Onsager's bound for 19 line charges in a round harmonic trap

19 classical line charges (or point vortices) move in a plane, each of charge q = 1. A pair at distance r has the energy −qq′ ln r, and the trap gives each particle ρ²/2, where ρ is its distance from the centre. Enclose the lowest energy E₀.

Bounds are rounded outwards (lower ones down, upper ones up). Gaps come from the printed bounds.

Onsager's idea is to smear each charge over a disc of radius a. By Newton's theorem that can only lower the repulsions, and it adds the self-energy q²(1/8 − ½ ln a). The result is a charged fluid, whose energy is convex in its density, so it can't lie below the fluid's equilibrium.

The fluid. A layer that encloses the charge y balances at ρ² = y, and adds (y/2)(1 − ln y) per unit charge, whose integral is y²(3/8 − ¼ ln y). Here y runs from 0 to 19, so ρ runs from 0 to 4.3589 and the energy is −130.361.

Smearing also raises a particle's trap energy by (1/4)qa². The two costs are least at a² = q, when the disc has the fluid's density, and then total q²(3/8 − ½ ln a). So a = 1, and with the unrounded a each particle costs 0.375. Subtracting 7.125 gives E₀ ≥ −137.486.

The best of 300 numerical descents gives −137.486 ≤ E₀ ≤ −137.380. Its particles lie at these ρ:
fluid | crystal | 2a | median distance to the nearest particle
0.00–4.36 | 1 at 0.00, 6 at 1.88, 12 at 3.47–3.60 | 2.00 | 1.72

Overlapping discs account for 9.1% of the gap (uncertified, from unrounded values): 30 pairs within 2.00, the closest at 1.72. The rest is the smeared crystal's energy above the fluid's. Relative to Σq² = 19, the gap is 0.56%. Other shapes, each at its best size, do no better:
smearing | lower bound | gap
hollow rings | −138.41 | 5.4%
Gaussian clouds | −137.853 | 2.5%